Frustrating spins 1/2 on a supertetrahedron

All 10 sites have spin s = 1/2. H = Σ J Sᵢ·Sⱼ over 24 bonds:
J = 1 on 1–5, 1–6, 1–7, 2–5, 2–8, 2–9, 3–6, 3–8, 3–10, 4–7, 4–9, 4–10
J = −1 on 5–6, 5–7, 5–8, 5–9, 6–7, 6–8, 6–10, 7–9, 7–10
J = x on 8–9, 8–10, 9–10
As x rises from 0, bound the first point x* at which the ground state's total spin changes.

Bounds are rounded outwards (lower ones down, upper ones up), and the intercepts and slopes of the states' lines are rounded up. Percentages come from the printed bounds.

Write H = A + xB. For x ≤ 0, Lieb–Mattis applies to the sublattices {1,2,3,4} and {5…10}, of spins 4×1/2 = 2 and 6×1/2 = 3, so S = 1. Let E be the lowest energy with S = 1, and F that of the other 5 sectors. Certified diagonalization (<0.1 s) gives, at x = 0:
S | multiplets | energy ≥ | slope ⟨B⟩ ≤
0 | 42 | −4.974 | −0.598
1 | 90 | −6.752 | 0.670
2 | 75 | −5.620 | 0.675
3 | 35 | −3.902 | 0.720
4 | 9 | −1.751 | 0.751
The one sector left out has energy ≥ 0.749.

Split B into solvable pieces, with S(…) summing spins:
  0.5 S(8,9,10)² ≥ 0.5×(1/2)×(3/2) = 0.375
Subtract the squares' s(s+1) terms, 1.5×0.75 = 1.125. So B ≥ 0.375 − 1.125 = −0.75. By Weyl, F ≥ −5.62 − 0.75x while E's state at x = 0 gives E ≤ −6.751 + 0.67x, so x* ≥ 1.131/1.42 ≥ 0.796.

E and F are concave, so they lie above their chords and below their states' lines ⟨A⟩ + x⟨B⟩. The spin holds while one of E's lines is under F's chords, and has changed once one of F's lines is under E's chords. A coarse scan first finds the spin changed at x = 1.5, so start there.
x = 1.5: E ≥ −5.866 with line −6.54 + 0.451x, and F ≥ −5.991 (S = 0) with line −4.915 − 0.716x.
  −6.54 + 0.451x minus F's chord is −0.92 at 0 and 0.1275 at 1.5, so x* ≥ 1.5×0.92/1.0475 ≥ 1.317.
  −4.915 − 0.716x minus E's chord is 1.837 at 0 and −0.123 at 1.5, so x* ≤ 1.5×1.837/1.96 ≤ 1.406.
x = 1.35: E ≥ −5.936 with line −6.602 + 0.494x, and F ≥ −5.883 (S = 0) with line −4.92 − 0.712x.
  [0, 1.35] is safe: at worst, at 1.35, −5.935 < −5.883.
  −6.602 + 0.494x minus F's chord is −0.0521 at 1.35 and 0.13 at 1.5, so x* ≥ 1.35 + 0.15×0.0521/0.1821 ≥ 1.3929.
  −4.915 − 0.716x minus E's chord is 0.0544 at 1.35 and −0.123 at 1.5, so x* ≤ 1.35 + 0.15×0.0544/0.1774 ≤ 1.3960.

So 1.3929 ≤ x* ≤ 1.3960. The width is 0.22% of the lower end, and Weyl's bound reached 57% of that end. To first order in x, S = 0 would cross at (−4.974 + 6.752)/(0.67 + 0.598) ≈ 1.40. Classical spins start to cant near 1.13. Further diagonalization finds a ground state with S = 0 at x = 1.4, 1.5, 2, 3, 5 and 10.